Pairing of 8 active spin-½ fermions in an evenly spaced ladder of 4-fold levels: quasi-spin bounds

The model keeps six levels at ε = 0, 1, 2, 3, 4, 5 (in model units), with room for 2, 2, 2, 2, 2, 2 time-reversed pairs. Of the 8 spin-½ fermions, one in level 3 and one in level 6 stay unpaired (seniority 2), and their fixed energy 7 is left out. With p_j pairs in level j, and S₊ = Σ S_j₊ creating a pair in any state,
H = 2 p₂ + 4 p₃ + 6 p₄ + 8 p₅ + 10 p₆ − G S₊S₋, G = 0.8.
Bound the lowest energy E in this sector.

Bounds are rounded outwards (lower ones down, upper ones up), and the terms that go into them to the safe side. Gaps come from the printed numbers, unless stated otherwise.

Blocking leaves Ω = 2, 2, 1, 2, 2, 1 places for 3 pairs. The levels are quasi-spins 1, 1, 1/2, 1, 1, 1/2, with S_j₊S_j₋ = p_j(Ω_j − p_j + 1). The Fermi sea p = (2, 1, 0, 0, 0, 0) gives E ≤ 2 − 0.8·(2·1 + 1·2) = −1.2. The total quasi-spin is ≤ 5, so its Casimir gives S₊S₋ ≤ 3·8 = 24 and E ≥ 2 − 0.8·24 = −17.2. The state φ that attains 24 fills each level to 3/10, and has energy (3/10)·46 − 19.2 ≤ −5.40.

Cauchy–Schwarz. With weights w = 0.27, 0.27, 0.103, 0.163, 0.136, 0.058 of sum 1, S₊S₋ ≤ Σ S_j₊S_j₋/w_j, so H ≥ Σ f_j(p_j) with convex f_j:
f₁ = −(0.8/0.27) p(3 − p), increments −5.93, 0
f₂ = 2 p − (0.8/0.27) p(3 − p), increments −3.93, 2.00
f₃ = 4 p − (0.8/0.103) p(2 − p), increments −3.77
f₄ = 6 p − (0.8/0.163) p(3 − p), increments −3.82, 6.00
f₅ = 8 p − (0.8/0.136) p(3 − p), increments −3.76, 8.00
f₆ = 10 p − (0.8/0.058) p(2 − p), increments −3.79
The 3 smallest increments end at −3.82 (next: −3.79) and give p = (1, 1, 0, 1, 0, 0), so E ≥ −5.926 − 3.926 + 0 − 3.816 + 0 + 0 ≥ −13.67.

Schur complement. The state φ draws 3 of 10 places without replacement, so its energy variance is (3·7/9)·[324/10 − (46/10)²] ≤ 26.227. Orthogonal to φ the quasi-spin is ≤ 4, so S₊S₋ ≤ 2·7 and H ≥ 2 − 0.8·14 = −9.2. The lower root of (−5.4 − E)(−9.2 − E) = 26.227 gives E ≥ −12.77.

Two-level pieces. Write H as a sum of five pieces, each with one step of the spectrum and a share of G, so that E is at least the sum of their minima. With q pairs above level k, a piece is tridiagonal in q, for two quasi-spins that Perron–Frobenius makes maximal.
k | piece | quasi-spins | q | lowest ≥
1 | 2 q − 0.216 S₊S₋ | 1, 4 | 1 to 3 | −1.209
2 | 2 q − 0.232 S₊S₋ | 2, 3 | 0 to 3 | −2.980
3 | 2 q − 0.216 S₊S₋ | 5/2, 5/2 | 0 to 3 | −3.203
4 | 2 q − 0.128 S₊S₋ | 7/2, 3/2 | 0 to 3 | −2.259
5 | 2 q − 0.008 S₊S₋ | 9/2, 1/2 | 0 to 1 | −0.169
Piece 1 has diagonal (−0.16, 0.544, 2.112) and off-diagonal −0.216·(√28, 6). Shifted by 1.209, its pivots are 1.05, 0.508, 0.012 > 0.
Piece 2 has diagonal (−1.392, −0.784, 0.752, 3.216) and off-diagonal −0.232·(6, √60, √48). Shifted by 2.980, its pivots are 1.59, 0.976, 0.422, 0.081 > 0.
Piece 5 has diagonal (−0.168, 1.864) and off-diagonal −0.008·(√21). Shifted by 0.169, its pivots are 0.00100, 0.69 > 0.
Summing all five, E ≥ −9.82.

Barta. No off-diagonal element of H is positive, so E is at least the least local energy Hψ/ψ of any ψ > 0. With the amplitude Π x_j^p_j on each placement of the 3 pairs, Hψ/ψ = Σ 2ε_j p_j − G[3 + (Σ p_j/x_j)(Σ (Ω_j − p_j) x_j)]. For x = 1, 0.707, 0.545, 0.444, 0.374, 0.323, the five lowest of the 40 fillings p and the highest are
(2, 1, 0, 0, 0, 0): 2 − 0.8·(3 + 3.415·3.211) ≥ −9.18
(0, 2, 1, 0, 0, 0): 8 − 0.8·(3 + 4.664·3.959) ≥ −9.18
(0, 0, 1, 2, 0, 0): 16 − 0.8·(3 + 6.34·4.485) ≥ −9.15
(0, 0, 0, 0, 2, 1): 26 − 0.8·(3 + 8.444·4.847) ≥ −9.15
(0, 0, 0, 2, 1, 0): 20 − 0.8·(3 + 7.1784·4.656) ≥ −9.14
(2, 0, 0, 0, 0, 1): 10 − 0.8·(3 + 5.096·3.595) ≥ −7.06
So E ≥ −9.18.

The projected BCS state (S₁₊ + 0.74 S₂₊ + 0.56 S₃₊ + 0.44 S₄₊ + 0.36 S₅₊ + 0.3 S₆₊)³|blocked⟩/3! has a squared norm of about 6.83, the t³ coefficient of (1 + t)² (1 + 0.5476 t)² (1 + 0.3136 t) (1 + 0.1936 t)² (1 + 0.1296 t)² (1 + 0.09 t). It has ⟨p⟩ ≈ 1.18, 0.836, 0.275, 0.364, 0.253, 0.0899 and, from unrounded values, Σ 2ε_j⟨p_j⟩ ≤ 7.87576 and ⟨S₊S₋⟩ ≥ 20.49921, so E ≤ 7.87576 − 0.8·20.49921 ≤ −8.5236. Barta's least and greatest local energies Hψ/ψ for a converged ψ > 0 (40 components, 20 ms) give −8.5320 ≤ E ≤ −8.5319, with ⟨p⟩ ≈ 1.19, 0.844, 0.272, 0.358, 0.247, 0.0892. That upper bound is a gain of 7.3319 on the sea, of which this projected state misses 0.11%.

The column G = 0.8 gives the gap from each lower bound above to −8.5319, as a share of that gain. The other two use their own gains, and retuned, unrounded bounds.
method | G = 0.2 | G = 0.8 | G = 3.2 | time
Casimir | 999% | 118% | 21% | <1 ms
Cauchy–Schwarz | 246% | 70% | 37% | 50 ms
Schur | 1050% | 58% | 0.77% | <1 ms
two-level pieces | 202% | 18% | 0.94% | 0.1 s
Barta | 94% | 8.8% | 0.39% | 30 ms